Spectral gap of a quantum graph with 14 vertices and 17 wires

The wires are AB, AC, AD, BG, BM, DE, DF, EI, EN, FG, FH, FI, GI, HJ, HK, JK, KL of length 1. The Hamiltonian is −d²/dx², with ψ continuous and outgoing slopes that add up to zero at each vertex, so λ₁ = 0. Bound the gap λ₂. Does deleting a wire raise it or lower it?

Bounds are rounded outwards (lower ones down, upper ones up). Percentages and ratios come from the printed bounds.

Cutting AC, BM, EN, FH or KL disconnects the graph, so rearrangement compares it only with an interval of the same length 17 (Nicaise): λ₂ ≥ π²/289 ≥ 0.0341.

From above, take ψ linear on each wire, with A = −5, B = −5, C = −5, D = −3, E = −3, F = 0, G = −3, H = 7, I = −2, J = 9, K = 10, L = 11, M = −5, N = −4.

wire | ℓ | ∫ψ′² | ∫ψ | ∫ψ²
AB | 1 | 0 | −5 | 25
AC | 1 | 0 | −5 | 25
AD | 1 | 4 | −4 | 49/3
BG | 1 | 4 | −4 | 49/3
BM | 1 | 0 | −5 | 25
DE | 1 | 0 | −3 | 9
DF | 1 | 9 | −3/2 | 3
EI | 1 | 1 | −5/2 | 19/3
EN | 1 | 1 | −7/2 | 37/3
FG | 1 | 9 | −3/2 | 3
FH | 1 | 49 | 7/2 | 49/3
FI | 1 | 4 | −1 | 4/3
GI | 1 | 1 | −5/2 | 19/3
HJ | 1 | 4 | 8 | 193/3
HK | 1 | 9 | 17/2 | 73
JK | 1 | 1 | 19/2 | 271/3
KL | 1 | 1 | 21/2 | 331/3
all | 17 | 97 | 3/2 | 1510/3

With its mean removed, λ₂ ≤ 97/(1510/3 − (3/2)²/17) = 19788/102653 ≤ 0.1928.

On all such functions, ∫ψ′² − 0.18∫ψ² has the diagonal (2.82, 2.82, 0.94, 2.82, 2.82, 3.76, 2.82, 2.82, 2.82, 1.88, 2.82, 0.94, 0.94, 0.94) and the off-diagonals −1.03 for ℓ = 1. Of its pivots 2.82, 2.44, 0.506, 2.01, 2.29, 3.11, 1.81, 2.39, 0.189, 0.849, −3.22, 1.27, 0.219, 0.207, one is negative, so these functions' gap exceeds 0.18. The rest of a general ψ vanishes at the vertices, adds its energy without a cross term, and costs at least π². By Cauchy–Schwarz, 1/λ₂ ≤ 1/0.18 + 1/π², so λ₂ ≥ 0.1767. Dividing the wires into equal elements, the same two arguments give:

length | nodes | lower | upper | width/upper | time
1 | 14 | 0.1848 | 0.1884 | 1.9% | 2 ms
1/2 | 31 | 0.18534 | 0.18622 | 0.47% | 3 ms
1/4 | 65 | 0.18546 | 0.18569 | 0.12% | 7 ms
1/8 | 133 | 0.185491 | 0.185546 | 0.030% | 20 ms

On a wire of length ℓ, a solution of energy k² is fixed by its end values, which allows an exact count. The number of levels below k² is Σ⌊kℓ/π⌋ plus the number of negative Gaussian pivots of the vertex matrix with diagonal Σ cot kℓ and off-diagonals −1/sin kℓ.

Here every kℓ is below π, so only the pivots count.

k | pivots, A to N | count
0.43069 | 6.53, 5.65, 1.16, 4.63, 5.29, 7.18, 4.14, 5.51, 0.251, 0.758, −44.4, 2.31, 0.374, 0.00060 | 1
0.4307 | 6.53, 5.65, 1.16, 4.63, 5.29, 7.17, 4.14, 5.51, 0.250, 0.756, −44.6, 2.31, 0.374, −0.00012 | 2

The count alone gives 0.1854938 ≤ λ₂ ≤ 0.1855025, and its lower bound is 5.4 times the first one.

Deleting a wire removes both a connection and some length. The same count is repeated for each wire that lies on a loop.

deleted | trial ψ at its vertices | new λ₂ ≥ | new λ₂ ≤ | change of midpoint
DF | −3, 0 | 0.15106 | 0.15107 | −19%
FG | 0, −3 | 0.16400 | 0.16401 | −12%
HK | 7, 10 | 0.16398 | 0.16399 | −12%
AD | −5, −3 | 0.15882 | 0.15883 | −14%
BG | −5, −3 | 0.15256 | 0.15257 | −18%
FI | 0, −2 | 0.17008 | 0.17009 | −8.3%
HJ | 7, 9 | 0.18344 | 0.18345 | −1.1%
EI | −3, −2 | 0.18093 | 0.18094 | −2.5%
GI | −3, −2 | 0.18736 | 0.18737 | +1.0%
JK | 9, 10 | 0.22215 | 0.22216 | +20%
AB | −5, −5 | 0.19348 | 0.19349 | +4.3%
DE | −3, −3 | 0.18931 | 0.18932 | +2.1%

Among these, the largest rise is 20%, for JK, and the largest fall is 19%, for DF.